Weighted clusters for the transverse-field Ising ferromagnet on the breathing kagome lattice, J = (−1, −0.5), h = 1.5

Spins 1/2 with Pauli matrices X, Y, Z sit on the infinite breathing kagome lattice. Its 2D cell has three sites (A1 to A3), and A2(1,−1) is A2 shifted by (1,−1) cells. Each cell's six bonds form two symmetry classes:
class 1, J₁ = −1: A1–A2, A1–A3, A2–A3 (making triangles)
class 2, J₂ = −0.5: A1–A2(1,−1), A1–A3(0,−1), A2–A3(−1,0) (making triangles)
H = Σ J ZᵢZⱼ − h Σ Xᵢ counts each bond once, with h = 1.5. Bound the ground-state energy per site, e.

Bounds are rounded outwards (lower ones down, upper ones up), and a tiny safety margin can shift even round values. Gaps and percentages come from the printed numbers.

Let z₁, z₂ be the means of ⟨ZZ⟩ over each class and x that of ⟨X⟩ over the sites. Then e = −z₁ − 0.5 z₂ − 1.5 x. A site's X term anticommutes with its half of its bonds, of norm 1.5. Their squares add, so e ≥ −√(1.5² + 1.5²) ≥ −2.1214.

Any state bounds e from above. These repeat a unit along the given cell vectors, perhaps with commuting or disjoint gates on top, so that interval arithmetic can evaluate them on the infinite lattice.
optimized unit | repeated by | e ≤
three unentangled spins | (1,0) (0,1) | −1.875 + 10⁻⁶
three spins with 6 commuting gates exp(−iθSᶻSᶻ), one a bond, in local axes | (1,0) (0,1) | −1.8849
one 15-site cluster | (2,−3) (1,1) | −1.8854
one 12-site cluster joined by three 4-site gates | (2,−2) (1,1) | −1.8867

For Anderson's cluster bound, spread one cell's total couplings, −3 for z₁, −1.5 for z₂ and −4.5 for x, over the matching terms in a cluster, to make an operator W. Averaged over its symmetry copies, ⟨W⟩ = 3e in the ground state, so e ≥ λ/3 for its lowest eigenvalue λ. The weights can be tuned, and other terms added with weights that cancel over equivalent places, since neither changes that average. These are five of 38 clusters tried with tuned weights, each the best trade-off of bound and simplicity in its size range, except II, picked as a weaker contrast:
I, a class-2 bond with four of its five neighbours: A1, A2(1,−1), A3, A3(1,−1), A2, A1(1,−1)
II, a hexagon: A1, A2, A3(−1,0), A1(−1,0), A2(0,−1), A3(0,−1)
III, A1 with its four neighbours and two further sites: A1, A2, A3, A3(0,−1), A2(1,−1), A2(1,0), A3(−1,0)
IV, a class-1 triangle with its six neighbours: A1, A2, A3, A1(0,1), A2(1,0), A3(−1,0), A3(0,−1), A1(−1,1), A2(1,−1)
V, a hexagon with its six neighbours: A1, A2, A3(−1,0), A1(−1,0), A2(0,−1), A3(0,−1), A1(−1,1), A2(1,−1), A3(−1,−1), A3, A1(0,−1), A2(−1,0)

The table has certified lower bounds on e, with the number of free weights in brackets. The gap is from a row's best bound to the best trial state's energy, relative to that energy's magnitude, 1.8867.
cluster | sites | bonds by class | equal weights | tuned weights | added pair terms | added three-site terms | gap | seconds
I | 6 | 6+1 | −1.9798 | −1.9146 (4) | −1.9131 (8) | −1.9131 (12) | 1.4% | 0.2
II | 6 | 3+3 | −1.9442 | none free | none free | none free | 3.0% | <0.1
III | 7 | 3+5 | −2.0914 | −1.9040 (6) | −1.9012 (18) | −1.9009 (52) | 0.75% | 1
IV | 9 | 3+9 | −2.1548 | −1.8965 (2) | −1.8941 (4) | −1.8941 (6) | 0.39% | 0.5
V | 12 | 9+9 | −1.9375 | −1.8921 (4) | −1.8896 (14) | not run | 0.15% | 4
On V, tuned weights close 89% of the gap from −1.9375 and added pair terms 4.9%.

Number the sites of IV from 1 to 9. Each row's terms share its weight evenly.
for | terms | equal weight | mean in a ground state of that W | tuned weight
z₁ | 1–2, 1–3, 2–3 | −3 | 0.925 | −3
z₂ | 1–7, 1–9, 2–6, 2–8, 3–4, 3–5 | −1 | 0.370 | −1.7
z₂ | 4–5, 6–8, 7–9 | −0.5 | 0.265 | 0.2
x | 1, 2, 3 | −1.5 | 0.294 | −3.9
x | 4, 5, 6, 7, 8, 9 | −3 | 0.915 | −0.6
Equal weights let x be 0.294 on site 1 but 0.915 on the equivalent site 4. Tuning gives these two terms the weights −1.3 and −0.10, and both means become 0.570 in a mixture of the tuned W's lowest states. With these rounded weights, interval Cholesky factorization proves W ≥ −5.6897, so e ≥ −1.8966. The table's −1.8965 comes from a separate certificate, with the weights tuned to seven decimals.

That optimum still tells apart operators that the lattice makes equivalent. Added terms equalize the set below, the best of up to four tried, using one of the two further free weights.
added terms | mean beforehand | weight
Y₁Y₇, Y₁Y₉, Y₂Y₆, Y₃Y₄, Y₃Y₅, Y₂Y₈ | −0.056 | −0.19
Y₄Y₅, Y₆Y₈, Y₇Y₉ | −0.003 | 0.19
The five earlier weights are now −3, −2.128, 0.628, −4.158, −0.342. With this rounding, W ≥ −5.6823, so e ≥ −1.8941, a gain of 0.0025.

The best lower bound is the table's entry for V with added pair terms, whose certificate isn't printed. So −1.8896 ≤ e ≤ −1.8867, which is 0.0117 to 0.0146 below the unentangled state's −1.875. Quantum Monte Carlo on 972 sites at temperature 1/10 gives an uncertified −1.8865 ± 0.0006, which is 0.0002 above the upper bound, but within its error of it.
uncertified mean | optimum of cluster V | best trial state | difference × coefficient in e
z₁ | 0.7179 | 0.7311 | −0.0132
z₂ | 0.6900 | 0.7084 | −0.0092
x | 0.5511 | 0.5343 | 0.0252
The last column adds up to 0.0028, which differs from cluster V's gap of 0.0029 owing to rounding.

Retuning cluster IV, without added terms, at other values of h gives these bounds, beside its uncertified means:
h | e ≥ | z₁ | z₂ | x
0 | −1.5001 | 1.00 | 1.00 | 0.00
0.5 | −1.5419 | 0.97 | 0.97 | 0.17
1 | −1.6698 | 0.88 | 0.88 | 0.35
2 | −2.2414 | 0.46 | 0.38 | 0.79
2.5 | −2.6689 | 0.31 | 0.21 | 0.90
3.5 | −3.6069 | 0.19 | 0.11 | 0.96
Used as a trial state at another h, the original ground state has energy e + (−x)(h − 1.5), which can't be below that row's bound. Since e ≤ −1.8867, h = 2 gives x ≤ (−2.2414 + 1.8867)/(−0.5) ≤ 0.710 and h = 1 gives x ≥ (−1.6698 + 1.8867)/0.5 ≥ 0.433.